A Schur complement for two electrons on a star with four arms

The bonds ⟨ij⟩ are 1–2, 1–3, 1–4, 1–5. An up and a down electron hop with amplitude −t, and have energy U on the same site and V on bonded sites. Enclose the lowest eigenvalue E₀ for
  (a) t = 3; U = 4; V = −1
  (b) t = 1; U = −2; V = 2
  (c) t = 3; U = 6; V = −1
  (d) t = 3; U = −4; V = 0

Bounds, including intermediate ones, are rounded outwards (lower ones down, upper ones up). Percentages come from the rounded numbers as printed.

(a) Let ψ depend on the particles' sites, in the order named. No off-diagonal element is positive, so by Perron–Frobenius some ground state is nonnegative and has every symmetry. Up to the site permutations (2 3 4 5) and (2 3), and exchanging the electrons, the amplitudes (with their weights) are ψ₁ on [1,1] (1), ψ₂ on [1,2] (8), ψ₃ on [2,2] (4), ψ₄ on [2,3] (12). The weight w counts the configurations that share an amplitude. H is symmetric for the squared norm Σ wψ², and ⟨H⟩ = Σ wψ(Hψ)/Σ wψ². On the amplitudes, H acts as
  (Hψ)₁ = 4ψ₁ − 24ψ₂
  (Hψ)₂ = −3ψ₁ − ψ₂ − 3ψ₃ − 9ψ₄
  (Hψ)₃ = −6ψ₂ + 4ψ₃
  (Hψ)₄ = −6ψ₂

Single out ψ₂, which has the lowest diagonal entry. Call its index a, and write Hₐₖ for the coefficient of ψₖ in (Hψ)ₐ. The block Q of the other amplitudes has no positive off-diagonal element. So for any positive vector u, it exceeds the diagonal matrix of the ratios dₖ = (Qu)ₖ/uₖ by a sum of squares. Eliminating those amplitudes then proves H ≥ E, if E is below every dₖ and Σₖ HₐₖHₖₐ/(dₖ − E) ≤ Hₐₐ − E. With u = (1, …, 1) the ratios are 4, 4, 0, and E = −11.51 passes:
  72/(4 + 11.51) + 18/(4 + 11.51) + 54/(0 + 11.51) ≤ 10.4943 ≤ −1 + 11.51 = 10.51.

For an upper bound, ψ = (12, 8, 3, 4) has Hψ = (−144, −89, −36, −48) and ⟨H⟩ = (−1728 − 5696 − 432 − 2304)/(144 + 512 + 36 + 192) = −2540/221 ≤ −11.4932. Second-order perturbation theory, Hₐₐ − Σₖ HₐₖHₖₐ/(Hₖₖ − Hₐₐ), gives −1 − 72/5 − 18/5 − 54 = −73, provably too low.

Hence −11.51 ≤ E₀ ≤ −11.4932, a gap of 0.16% of the trial energy's depth below the best unsymmetrized configuration (at −1). Numerically (uncertified) E₀ ≈ −11.5012, so the lower bound has 52% of the slack.

(b) Now
  (Hψ)₁ = −2ψ₁ − 8ψ₂
  (Hψ)₂ = −ψ₁ + 2ψ₂ − ψ₃ − 3ψ₄
  (Hψ)₃ = −2ψ₂ − 2ψ₃
  (Hψ)₄ = −2ψ₂

Single out ψ₁. With u = (1, …, 1) the ratios are −2, −4, −2, and E = −4.84 passes:
  8/(−2 + 4.84) ≤ 2.8170 ≤ −2 + 4.84 = 2.84.

With u = (2, 2, 1) the ratios are −1/2, −4, −4, and E = −4.18 passes:
  8/(−1/2 + 4.18) ≤ 2.1740 ≤ −2 + 4.18 = 2.18.

For an upper bound, ψ = (15, 4, 4, 2) has Hψ = (−62, −17, −16, −8) and ⟨H⟩ = (−930 − 544 − 256 − 192)/(225 + 128 + 64 + 48) = −62/15 ≤ −4.1333. Ignoring the degeneracy H₁₁ = H₃₃, second-order perturbation theory gives −2 − 2 = −4, provably too high.

Hence −4.18 ≤ E₀ ≤ −4.1333, a gap of 2.2% of the trial energy's depth below the best unsymmetrized configuration (at −2). Numerically E₀ ≈ −4.1350, so the lower bound has 96% of the slack.

(c) Now
  (Hψ)₁ = 6ψ₁ − 24ψ₂
  (Hψ)₂ = −3ψ₁ − ψ₂ − 3ψ₃ − 9ψ₄
  (Hψ)₃ = −6ψ₂ + 6ψ₃
  (Hψ)₄ = −6ψ₂

Single out ψ₂. With u = (1, …, 1) the ratios are 6, 6, 0, and E = −11.12 passes:
  72/(6 + 11.12) + 18/(6 + 11.12) + 54/(0 + 11.12) ≤ 10.1132 ≤ −1 + 11.12 = 10.12.

For an upper bound, ψ = (12, 9, 3, 5) has Hψ = (−144, −99, −36, −54) and ⟨H⟩ = (−1728 − 7128 − 432 − 3240)/(144 + 648 + 36 + 300) = −522/47 ≤ −11.1063. Second-order perturbation theory gives −1 − 72/7 − 18/7 − 54 ≈ −67.857, provably too low.

Hence −11.12 ≤ E₀ ≤ −11.1063, a gap of 0.14% of the trial energy's depth below the best unsymmetrized configuration (at −1). Numerically E₀ ≈ −11.1161, so the upper bound has 72% of the slack.

(d) Now
  (Hψ)₁ = −4ψ₁ − 24ψ₂
  (Hψ)₂ = −3ψ₁ − 3ψ₃ − 9ψ₄
  (Hψ)₃ = −6ψ₂ − 4ψ₃
  (Hψ)₄ = −6ψ₂

Single out ψ₁. With u = (1, …, 1) the ratios are −12, −10, −6, and E = −17.39 passes:
  72/(−12 + 17.39) ≤ 13.3581 ≤ −4 + 17.39 = 13.39.

With u = (4, 3, 2) the ratios are −27/4, −12, −12, and E = −13.98 passes:
  72/(−27/4 + 13.98) ≤ 9.9586 ≤ −4 + 13.98 = 9.98.

For an upper bound, ψ = (22, 9, 6, 4) has Hψ = (−304, −120, −78, −54) and ⟨H⟩ = (−6688 − 8640 − 1872 − 2592)/(484 + 648 + 144 + 192) = −4948/367 ≤ −13.4822. Ignoring the degeneracy H₁₁ = H₃₃, second-order perturbation theory gives −4 − 18 = −22, provably too low.

Hence −13.98 ≤ E₀ ≤ −13.4822, a gap of 5.2% of the trial energy's depth below the best unsymmetrized configuration (at −4). Numerically E₀ ≈ −13.4885, so the lower bound has 99% of the slack.